Two strictly correlated electrons in an exponential cloud with an exponential core

In continuous three-dimensional space, two electrons have a density ρ that is the sum of a part ∝ exp(−2r), holding 0.25, and a part ∝ exp(−0.4r), holding 1.75. Pairs at distance d repel with w = 1/d. V is the least mean repulsion of any plan, a joint distribution of the two positions with density ρ.

Bounds on the repulsion are rounded outwards (lower ones down, upper ones up). Percentages come from the printed numbers, and the most that a wavefunction can save is rounded up.

The distance is at most r₁ + r₂, with equality on opposite sides of the centre. Its mean is therefore at most ∫rρ = 0.25·1.5 + 1.75·7.5 = 13.5, and as w is falling and convex, V ≥ w(∫rρ) ≥ 0.0740. Placing the second electron at −r₁ gives V ≤ ∫ρ/(4r) ≤ 0.1500. Convexity also makes it best to match small radii with large ones, since swapping partners brings two distances closer together whenever one pair has both larger radii. With N(r) the mean number within r, the optimal plan has N(r₁) = t and N(r₂) = 2 − t, for t uniform in (0, 1). The two radii meet at r = 5.98.

To bound its energy, cut t into K equal slices. Since w is convex, a pair's mean repulsion in a slice is at least w at its mean distance (Jensen), and at most the chord of w there, drawn across all distances that the positions' ranges allow (w at the least, if they are unbounded). For K = 5, with the chords from unrounded radii:
t | inner radius | outer radius | mean distance | repulsion ≥ | ≤
0 to 0.2 | 0 to 1.58 | 12.8 to ∞ | 1.0002 + 16.244 | 0.0579 | 0.0781
0.2 to 0.4 | 1.58 to 2.74 | 10.2 to 12.8 | 2.156 + 11.36 | 0.0739 | 0.0755
0.4 to 0.6 | 2.74 to 3.86 | 8.46 to 10.2 | 3.307 + 9.268 | 0.0795 | 0.0806
0.6 to 0.8 | 3.86 to 4.92 | 7.13 to 8.46 | 4.394 + 7.774 | 0.0821 | 0.0830
0.8 to 1 | 4.92 to 5.98 | 5.98 to 7.13 | 5.45 + 6.55 | 0.0833 | 0.0841

Averaging over the slices, with the last upper bound standing for V in gap/V:
K | V ≥ | V ≤ | gap/V | time
1 | 0.0740 | 0.1672 | 123% | <0.01 s
2 | 0.0748 | 0.0978 | 30% | <0.01 s
5 | 0.07534 | 0.08026 | 6.5% | 0.01 s
20 | 0.07565 | 0.07623 | 0.77% | 0.04 s
100 | 0.075690 | 0.075752 | 0.082% | 0.3 s
500 | 0.0756947 | 0.0757025 | 0.010% | 0.7 s

The dual certificate is the Kantorovich potential u, with u′(r) = w′(r + f), where f is the partner's radius, and u(∞) = 0. Then u(r₁) + u(r₂) − w(d) is greatest on the plan, where it equals 0.1490, so V = ∫ρu − 0.1490. Uncertified values:
r | N(r) | f | w(r + f) | u(r) | u(f)
0.36 | 0.010 | 22.8 | 0.0432 | 0.1486 | 0.0436
0.72 | 0.050 | 17.64 | 0.0545 | 0.1477 | 0.0558
1.3 | 0.148 | 13.9 | 0.0658 | 0.1456 | 0.0692
2.2 | 0.308 | 11.2 | 0.0746 | 0.1411 | 0.0826
3 | 0.445 | 9.73 | 0.0786 | 0.1363 | 0.0913
3.9 | 0.607 | 8.40767 | 0.0813 | 0.1306 | 0.0997
4.7 | 0.758 | 7.39 | 0.0827 | 0.1252 | 0.1065
5.4 | 0.891 | 6.59 | 0.0834 | 0.1204 | 0.1120
6.3 | 1.057 | 5.68 | 0.0835 | 0.1141 | 0.1184
7.8 | 1.306 | 4.37 | 0.0822 | 0.1038 | 0.1275
10 | 1.583 | 2.83 | 0.0779 | 0.0896 | 0.1374
14 | 1.856 | 1.277 | 0.0655 | 0.0688 | 0.1457

Two independent electrons with this density would repel by half the Hartree energy, 0.1470. Keeping one inside r = 5.98 and one outside, at random angles, gives the outer one's ⟨1/r⟩ = 0.1085, which gains 54% of the possible saving. No wavefunction with this density can save more than 48.6% of the 0.1470.